Hydrogen at the focus of a hard half spheroid

Let r₁ and r₂ be the distances from z = −0.5 and z = 0.5 on the axis. An electron is kept to r₁ + r₂ < 3 and z > 0, with ψ = 0 on the boundary and H = −½∇² − 1/r₂, in atomic units. Enclose E, the lowest level with L_z = 0, in the 3D continuum.

Bounds are rounded outwards (lower ones down, upper ones up), as are the least and greatest ratios before they are added. Gaps come from the printed numbers.

Removing the wall gives E ≥ −1/2. The ball of radius 0.5 about the nucleus fits inside, so a local-energy bound in it gives E ≤ 14.75. The ball of radius 1.5 contains the cavity, so a local-energy bound in it gives E ≥ 0.4370.

With ξ, η = (r₁ ± r₂) and ψ = f(ξ)g(η), 2r₁r₂(H − ε)ψ/ψ = α(ξ) + β(η), where
  αf = (1 − ξ²)f″ − 2ξf′ − (½εξ² + ξ)f,
  βg = (η² − 1)g″ + 2ηg′ + (½εη² − η)g.
For positive f and g that vanish at the wall, min α + min β ≥ 0 proves E ≥ ε, and max α + max β ≤ 0 proves E ≤ ε, since (H − ε)ψ/ψ then has one sign (Barta). Put ξ = 1 + 2t in f and η = 1 − t in g, with derivatives in t from now on. When a quotient's numerator and denominator are expanded in t^j(1 − t)^(n − j), it is a weighted mean of the ratios of their coefficients.

At ε = 2.3:
  αf = −(t + t²)f″ − (1 + 2t)f′ − (2.15 + 6.6t + 4.6t²)f, and a finite α needs f″(1) = −(3/2)f′(1),
  f = (1 − t)(9 + 5t − 6t² − t³ + t⁴) = 9 − 4t − 11t² + 5t³ + 2t⁴ − t⁵,
  α = (−15.35 − 14.15t + 15.5t² + 3.75t³ + 2.05t⁴ − 2t⁵ − 4.6t⁶)/(9 + 5t − 6t² − t³ + t⁴),
  with ratios −15.35/9 ≈ −1.706, −106.25/59 ≈ −1.801, −285.5/154 ≈ −1.854, −382.75/205 ≈ −1.867, −265.45/147 ≈ −1.806, −87.5/54 ≈ −1.620, −14.8/8 ≈ −1.850.
  βg = −(2t − t²)g″ − (2 − 2t)g′ + (0.15 − 1.3t + 1.15t²)g, and a finite β needs g″(1) = 0,
  g = (1 − t)(15 + 2t − t²) = 15 − 13t − 3t² + t³,
  β = (28.25 + 4.8t + 2.5t² + 3.6t³ − 1.15t⁴)/(15 + 2t − t²),
  with ratios 28.25/15 ≈ 1.883, 117.8/62 ≈ 1.900, 186.4/95 ≈ 1.962, 136/64 ≈ 2.125, 38/16 ≈ 2.375.
Since −1.87 + 1.88 > 0, E ≥ 2.3.

At ε = 2.6:
  αf = −(t + t²)f″ − (1 + 2t)f′ − (2.3 + 7.2t + 5.2t²)f,
  f = (1 − t)(16 + 15t − 16t² − t³ + 2t⁴) = 16 − t − 31t² + 15t³ + 3t⁴ − 2t⁵,
  α = (−35.8 − 22.7t + 23.6t² − 10.5t³ + 25.8t⁴ − 9.2t⁵ − 10.4t⁶)/(16 + 15t − 16t² − t³ + 2t⁴),
  with ratios −35.8/16 ≈ −2.2375, −237.5/111 ≈ −2.1396, −626.9/299 ≈ −2.0967, −859.1/405 ≈ −2.1212, −628.1/293 ≈ −2.1437, −223/108 ≈ −2.0648, −39.2/16 ≈ −2.4500.
  βg = −(2t − t²)g″ − (2 − 2t)g′ + (0.3 − 1.6t + 1.3t²)g,
  g = (1 − t)(36 + 5t − 3t² − t³ + t⁴) = 36 − 31t − 8t² + 2t³ + 2t⁴ − t⁵,
  β = (72.8 + 7.9t + 17.9t² − 49t³ + 28t⁴ − 2.9t⁵ + 1.3t⁶)/(36 + 5t − 3t² − t³ + t⁴),
  with ratios 72.8/36 ≈ 2.0222, 444.7/221 ≈ 2.0122, 1149.4/562 ≈ 2.0452, 1557.6/757 ≈ 2.0576, 1159.4/570 ≈ 2.0340, 454/228 ≈ 1.9912, 76/38 ≈ 2.0000.
Since −2.064 + 2.058 < 0, E ≤ 2.6.

Polynomials fitted to flatten α and β do better, and are checked exactly. Numerical solutions guide the fits and each ε. The ranges are taken at ε ≈ E, and gaps are relative to the rise 2.96 above the free level. Degree 2 gave no enclosure.
degree | range of α | range of β | lower | upper | relative gap | seconds
3 | 1.4 | 0.25 | 1.6 | 4.1 | 0.84 | 0.2
4 | 0.23 | 0.065 | 2.28 | 2.63 | 0.12 | 0.1
6 | 0.0030 | 0.0022 | 2.4613 | 2.4670 | 0.0019 | 0.1
8 | 1.1e-5 | 8.6e-5 | 2.46396 | 2.46408 | 4.1e-5 | 0.1
11 | 1.6e-7 | 5.8e-7 | 2.46401922 | 2.46402004 | 2.8e-7 | 0.2
15 | 1.8e-10 | 6.7e-10 | 2.46401962796 | 2.46401962890 | 3.2e-10 | 0.3
α and β approach the separation constants −1.987 and 1.987 (uncertified).

Varying the wall's ξ:
wall's ξ | lower | upper
2.4 | 4.62773 | 4.62774
3 | 2.46401 | 2.46402
3.8 | 1.22840 | 1.22841
4.6 | 0.65626 | 0.65627